Binary alloy on the square lattice, with V₁, V₂ and W

The infinite square lattice consists of the integer points (x, y), with metric R² = x² + y². Each site has an occupation n = 0 or 1, and H = Σ V nᵢnⱼ + Σ W nᵢnⱼnₖ, counting each pair once, with couplings labelled by symmetry class. A solute atom has n = 1, and a host atom n = 0. W acts on every image of the triangle (0,0), (1,0), (2,1) (8 per site).

class | R² | example | pairs per site
1 | 1 | (0,0) to (1,0) | 2
2 | 2 | (0,0) to (1,1) | 2

Bound the least energy per site E₀ at each concentration θ from 0 to 1, for (V₁, V₂, W) = (12, 1, 1), (20, −13, 5), (6, 1, −1), (5, 4, 1), (20, 7, −1), (20, 15, −4), (6, 5, −1), (20, −2, −1) and (12, 10, −3).

With spatial averages θ = ⟨n⟩, P = ⟨nᵢnⱼ⟩ and T = ⟨nᵢnⱼnₖ⟩, the energy per site is E = 2V₁P₁ + 2V₂P₂ + 8WT. An inequality that holds in every state of a small cluster can be averaged over all the cluster's symmetry images. That makes it a linear constraint on these moments in any configuration, periodic or not. Below, a, b, c, … are the values on a cluster's sites, in order, and brackets give the classes of their pairs. Coexisting domains of two structures attain the chord between their points (θ, E). Kanamori's method proves a chord to be E₀ by writing E minus the chord as a sum of nonnegative terms.

For (12, 1, 1), E = 24P₁ + 2P₂ + 8T. A search of periodic cells suggests these structures, with moments (θ, P₁, P₂, T):
I: the pure host; (0, 0, 0, 0); E = 0
II: solute atoms only at (0,0), with periods (2,0), (0,2) (4-site 2×2 cell); (1/4, 0, 0, 0); E = 0
III: solute atoms only where x + y ≡ 0 mod 2 (2-site √2×√2 cell); (1/2, 0, 1/2, 0); E = 1
IV: host atoms only at (0,0), with periods (2,0), (0,2) (4-site 2×2 cell); (3/4, 1/2, 1/2, 1/4); E = 15
V: the pure solute; (1, 1, 1, 1); E = 34

Chord I–II is exact, as E = 24P₁ + 2P₂ + 8T ≥ 0.
On the square a (0,0), b (1,0), c (0,1), d (1,1) [ab, ac, bd, cd in class 1; ad, bc in 2], the integer N = a+b+c+d has ⟨N⟩ = 4θ and ⟨N²⟩ = 4θ + 8P₁ + 4P₂, so (N−1)(N−2) ≥ 0 gives L₁ = 1 − 4θ + 4P₁ + 2P₂ ≥ 0.
Chord II–III is exact, as E − (4θ − 1) = L₁ + 20P₁ + 8T ≥ 0.
On (0,0), (1,0) [in class 1], L₂ = ⟨(1−a)(1−b)⟩ = 1 − 2θ + P₁ ≥ 0.
On the triangle a (0,0), b (1,0), c (2,1) [ab in 1; bc in 2; abc in T], L₃ = ⟨b(1−a)(1−c)⟩ = θ − P₁ − P₂ + T ≥ 0.
On the sites of L₁, N = a+b+c+d has ⟨N⟩ = 4θ and ⟨N²⟩ = 4θ + 8P₁ + 4P₂, so (N−2)(N−3) ≥ 0 gives L₄ = 3 − 8θ + 4P₁ + 2P₂ ≥ 0.
Chord III–IV is exact, as E − (56θ − 27) = 12L₂ + 8L₃ + 5L₄ ≥ 0.
On (0,0), (1,1) [in class 2], L₅ = ⟨(1−a)(1−b)⟩ = 1 − 2θ + P₂ ≥ 0.
Chord IV–V is exact, as E − (76θ − 42) = 32L₂ + 8L₃ + 10L₅ ≥ 0.

The formation energies E − 34θ are −17/2 (II), −16 (III) and −21/2 (IV). A linear program at fixed θ also bounds E₀, starting from the range that the one-site moment leaves each term alone (Fréchet's inequalities). The table gives its bound at the θ of II, III and IV as larger clusters are admitted, and the worst gap there, relative to the 13/2 by which III beats a random arrangement with the same θ, which has E = 15/2.

θ | 1/4 | 1/2 | 3/4 | gap
each term alone (Fréchet) | 0 | 0 | 15 | 15%
plus L on ≤ 3 sites | 0 | 0 | 15 | 15%
plus L on ≤ 4 sites | 0 | 1 | 15 | 0

For (20, −13, 5), E = 40P₁ − 26P₂ + 40T. The candidates are:
I: θ = 0, E = 0
III: θ = 1/2, E = −13
IV: θ = 3/4, E = 17
V: θ = 1, E = 54

Chord I–III is exact, as E + 26θ = 26L₃ + 66P₁ + 14T ≥ 0.
Chord III–IV is exact, as E − (120θ − 73) = 52L₂ + 40L₃ + 7L₄ ≥ 0.
Chord IV–V is exact, as E − (148θ − 94) = 80L₂ + 40L₃ + 14L₅ ≥ 0.
The formation energies E − 54θ are −40 (III) and −47/2 (IV).

For (6, 1, −1), E = 12P₁ + 2P₂ − 8T. The candidates are:
I: θ = 0, E = 0
II: θ = 1/4, E = 0
III: θ = 1/2, E = 1
VI: host atoms only where x − y ≡ 0 mod 3 (3-site cell); (2/3, 1/3, 1/2, 1/3); E = 7/3
V: θ = 1, E = 6

On (0,0), (1,0), (2,1) [ab in class 1; abc in T], L₆ = ⟨ab(1−c)⟩ = P₁ − T ≥ 0.
Chord I–II is exact, as E = 8L₆ + 4P₁ + 2P₂ ≥ 0.
Chord II–III is exact, as E − (4θ − 1) = L₁ + 8L₆ ≥ 0.
Chord III–VI is exact, as E − (8θ − 3) = L₄ + 8L₆ ≥ 0.
On a (−1,−1), b (0,0), c (1,0), d (0,1) [bc, bd in 1; ab, cd in 2; abc, abd in T], L₇ = ⟨a(1−c)(1−d) + bcd(1−a) + (1−a)(1−b)(1−c)(1−d)⟩ = 1 − 3θ + 2P₁ + 2P₂ − 2T ≥ 0.
Chord VI–V is exact, as E − (11θ − 5) = 4L₂ + 6L₆ + L₇ ≥ 0.
The formation energies E − 6θ are −3/2 (II), −2 (III) and −5/3 (VI). At θ = 2/3 the linear program's bound, with Fréchet's inequalities always kept, drops from 7/3 to 4/3 without L₆. No other single L matters there.

For (5, 4, 1), E = 10P₁ + 8P₂ + 8T. The candidates are:
I: θ = 0, E = 0
II: θ = 1/4, E = 0
VII: solute atoms only where y ≡ 0 mod 2 (2-site cell); (1/2, 1/4, 0, 0); E = 5/2
IV: θ = 3/4, E = 11
V: θ = 1, E = 26

Chord I–II is exact, as E = 10P₁ + 8P₂ + 8T ≥ 0.
Chord II–VII is exact, as E − (10θ − 5/2) = (5/2)L₁ + 3P₂ + 8T ≥ 0.
On a (−1,−1), b (0,0), c (1,0), d (0,1) [ab, cd in class 2; abc, abd in T], L₈ = ⟨abcd + a(1−b)(1−c)(1−d) + (1−a)(1−c)(1−d)⟩ = 1 − 2θ + 2T ≥ 0.
Chord VII–IV is exact, as E − (34θ − 29/2) = (5/2)L₄ + 3L₅ + 4L₈ ≥ 0.
Chord IV–V is exact, as E − (60θ − 34) = 18L₂ + 8L₃ + 16L₅ ≥ 0.
The formation energies E − 26θ are −13/2 (II), −21/2 (VII) and −17/2 (IV).

For (20, 7, −1), E = 40P₁ + 14P₂ − 8T. The candidates are:
I: θ = 0, E = 0
II: θ = 1/4, E = 0
III: θ = 1/2, E = 7
VI: θ = 2/3, E = 53/3
VIII: host atoms only where 2x + y ≡ 0 mod 4 (4-site cell); (3/4, 1/2, 1/2, 3/8); E = 24
V: θ = 1, E = 46

Chord I–II is exact, as E = 8L₆ + 32P₁ + 14P₂ ≥ 0.
Chord II–III is exact, as E − (28θ − 7) = 7L₁ + 8L₆ + 4P₁ ≥ 0.
Chord III–VI is exact, as E − (64θ − 25) = 4L₂ + 7L₄ + 8L₆ ≥ 0.
Chord VI–VIII is exact, as E − (76θ − 33) = 20L₂ + 3L₄ + 4L₇ ≥ 0.
Chord VIII–V is exact, as E − (88θ − 42) = 32L₂ + 6L₅ + 4L₇ ≥ 0.
The formation energies E − 46θ are −23/2 (II), −16 (III), −13 (VI) and −21/2 (VIII). At θ = 1/2 the linear program's bound drops from 7 to 5 without L₆. No other single L matters there.

For (20, 15, −4), E = 40P₁ + 30P₂ − 32T. The candidates are:
I: θ = 0, E = 0
II: θ = 1/4, E = 0
IX: solute atoms only where 2x + y ≡ 0, 1 mod 4 (4-site cell); (1/2, 1/8, 1/4, 1/8); E = 17/2
VI: θ = 2/3, E = 53/3
V: θ = 1, E = 38

Chord I–II is exact, as E = 32L₆ + 8P₁ + 30P₂ ≥ 0.
On a (0,−1), b (1,0), c (2,0), d (1,1), e (2,1), f (0,2), add these lines, whose means follow the arrows:
  −(b + c + d + e) → −4θ
  bc + bd + ce + de → 4P₁
  ab + be + cd + df → 4P₂
  −(abc + abd + bdf + def) → −4T
Over 2⁶ states the least sum is −1, so L₉ = 1 − 4θ + 4P₁ + 4P₂ − 4T ≥ 0.
Chord II–IX is exact, as E − (34θ − 17/2) = 2L₁ + 6L₆ + (13/2)L₉ ≥ 0.
Chord IX–VI is exact, as E − (55θ − 19) = 2L₄ + 6L₆ + 13L₇ ≥ 0.
Chord VI–V is exact, as E − (61θ − 23) = 8L₂ + 2L₆ + 15L₇ ≥ 0.
The formation energies E − 38θ are −19/2 (II), −21/2 (IX) and −23/3 (VI). At θ = 1/2 the linear program's bound drops from 17/2 to 7 without L₆. No other single L matters there.

For (6, 5, −1), E = 12P₁ + 10P₂ − 8T. The candidates are:
I: θ = 0, E = 0
II: θ = 1/4, E = 0
VII: θ = 1/2, E = 3
VIII: θ = 3/4, E = 8
V: θ = 1, E = 14

Chord I–II is exact, as E = 8L₆ + 4P₁ + 10P₂ ≥ 0.
Chord II–VII is exact, as E − (12θ − 3) = L₁ + 2L₉ ≥ 0.
Chord VII–VIII is exact, as E − (20θ − 7) = L₄ + 4L₇ ≥ 0.
Chord VIII–V is exact, as E − (24θ − 10) = 4L₂ + 2L₅ + 4L₇ ≥ 0.
The formation energies E − 14θ are −7/2 (II), −4 (VII) and −5/2 (VIII).

For (20, −2, −1), E = 40P₁ − 4P₂ − 8T. The candidates are:
I: θ = 0, E = 0
III: θ = 1/2, E = −2
V: θ = 1, E = 28

Chord I–III is exact, as E + 4θ = 4L₃ + 12L₆ + 32P₁ ≥ 0.
Chord III–V is exact, as E − (60θ − 32) = 32L₂ + 4L₃ + 12L₆ ≥ 0.
At θ = 1/2 the linear program's bound drops from −2 to −4 without L₆. No other single L matters there.

For (12, 10, −3), E = 24P₁ + 20P₂ − 24T. The candidates are:
I: θ = 0, E = 0
II: θ = 1/4, E = 0
IX: θ = 1/2, E = 5
V: θ = 1, E = 20

Chord I–II is exact, as E = 24L₆ + 20P₂ ≥ 0.
Chord II–IX is exact, as E − (20θ − 5) = 4L₆ + 5L₉ ≥ 0.
Chord IX–V is exact, as E − (30θ − 10) = 4L₆ + 10L₇ ≥ 0.
The formation energies E − 20θ are −5 (II) and −5 (IX). At θ = 1/2 the linear program's bound drops from 5 to 4 without L₆. No other single L matters there.

The searches whose results were kept took 0.2 s, with candidate clusters and inequalities already listed.